A wire network of four cells at flux 1/6 per square

1 · · ·
2 2 3 4
2 2 3 ·

Equal digits mark the unit squares of one cell, and thin wires follow the cells' outlines. With f = 1/6 flux quanta per square, bound the lowest eigenvalue λ of (−i d/ds − a)², where a is the vector potential along a wire and junctions are Kirchhoff. In a superconductor, λ sets the Little–Parks shift of Tc.

Bounds are rounded outwards (lower ones down, upper ones up). Percentages come from the printed bounds.

From the picture's lower left corner, the junctions are at A(0, 2), B(1, 2), C(2, 2), D(3, 2), E(3, 1), F(2, 0). A ring of length P whose flux is δ from an integer costs at least (2πδ/P)². Share out each wire's kinetic energy among rings:

cells enclosed | wires | P | flux | level | share | share×level ≥
1 | AB AB′ | 4 | 1/6 | π²/144 | 1/2 | 0.0342
2 | AB AF BC CF | 8 | 2/3 | π²/144 | 1/2 | 0.0342
3 | CD CF DE EF | 6 | 1/3 | π²/81 | 1/2 | 0.0609
4 | DE DE′ | 4 | 1/6 | π²/144 | 1/2 | 0.0342
1, 2, 3, 4 | AB′ AF BC CD DE′ EF | 14 | 4/3 | π²/441 | 1/2 | 0.0111

No wire's shares may exceed 1 in all, and each wire collects share×level from every ring through it. The phase θ is for later.

wire | cells beside it | ℓ | θ = 2πf∫x dy | share used | cost per probability
AB | 1, 2 | 1 | 0 | 1 | 0.0342 + 0.0342 = 0.0684
AB′ | 1 | 3 | −π/3 | 1 | 0.0342 + 0.0111 = 0.0453
AF | 2 | 4 | 0 | 1 | 0.0342 + 0.0111 = 0.0453
BC | 2 | 1 | 0 | 1 | 0.0342 + 0.0111 = 0.0453
CD | 3 | 1 | 0 | 1 | 0.0609 + 0.0111 = 0.0720
CF | 2, 3 | 2 | −4π/3 | 1 | 0.0342 + 0.0609 = 0.0951
DE | 3, 4 | 1 | −π | 1 | 0.0609 + 0.0342 = 0.0951
DE′ | 4 | 3 | −4π/3 | 1 | 0.0342 + 0.0111 = 0.0453
EF | 3 | 2 | −π | 1 | 0.0609 + 0.0111 = 0.0720

The cheapest wire bounds the whole, so λ ≥ 0.0453, set by AB′, AF, BC and DE′. From above, London's trial state has constant modulus. If its phase winds (0, 1, 0, 0) times around the cells, its loop currents 2πj obey Kirchhoff's equations, with lengths as resistances and winding − flux as the source:

4j₁ − j₂ = −1/6
−j₁ + 8j₂ − 2j₃ = 1 − 2/3
−2j₂ + 6j₃ − j₄ = −1/3
−j₃ + 4j₄ = −1/6

Thus j ≈ (−0.03595, 0.02286, −0.05727, −0.05598), and Σj×(right side) ≈ 0.04203. Times 4π², over the total length 18, this gives λ ≤ 0.09219. The windings (0, 0, 1, 0) give the next-lowest value, 0.2544.

Solving on each wire gives an exact count. The levels below k² number Σ⌊kℓ/π⌋ plus the negative pivots of the Hermitian matrix with diagonal Σ cot kℓ and off-diagonals −Σexp(iθ)/sin kℓ.

Here every kℓ is below π, so only the pivots count.

k | pivots, A to F | count
0.2906 | 4.62, 3.53, 4.76, 4.97, 2.00, 0.0045 | 0
0.2907 | 4.61, 3.53, 4.76, 4.97, 1.99, −0.00010 | 1

The count gives 0.084448 ≤ λ ≤ 0.084507. The rings reach 54% of that upper bound, and London's exceeds it by 9.1%.

The three methods at this and other fields:

flux f | rings' bound, best shares | λ | London's bound | windings
1/20 | 0.0156 | 0.0268 to 0.0269 | 0.0273 | (0, 0, 0, 0)
1/10 | 0.0410 | 0.0854 to 0.0855 | 0.107 | (0, 1, 0, 0)
1/6 | 0.0454 | 0.084448 to 0.084507 | 0.0922 | (0, 1, 0, 0)
1/5 | 0.0400 | 0.100 to 0.101 | 0.122 | (0, 1, 0, 0)
3/10 | 0.0699 | 0.129 to 0.130 | 0.148 | (0, 1, 1, 0)
2/5 | 0.0517 | 0.159 to 0.160 | 0.215 | (0, 2, 1, 0)
1/2 | 0.0869 | 0.131 to 0.132 | 0.283 | (0, 2, 1, 1)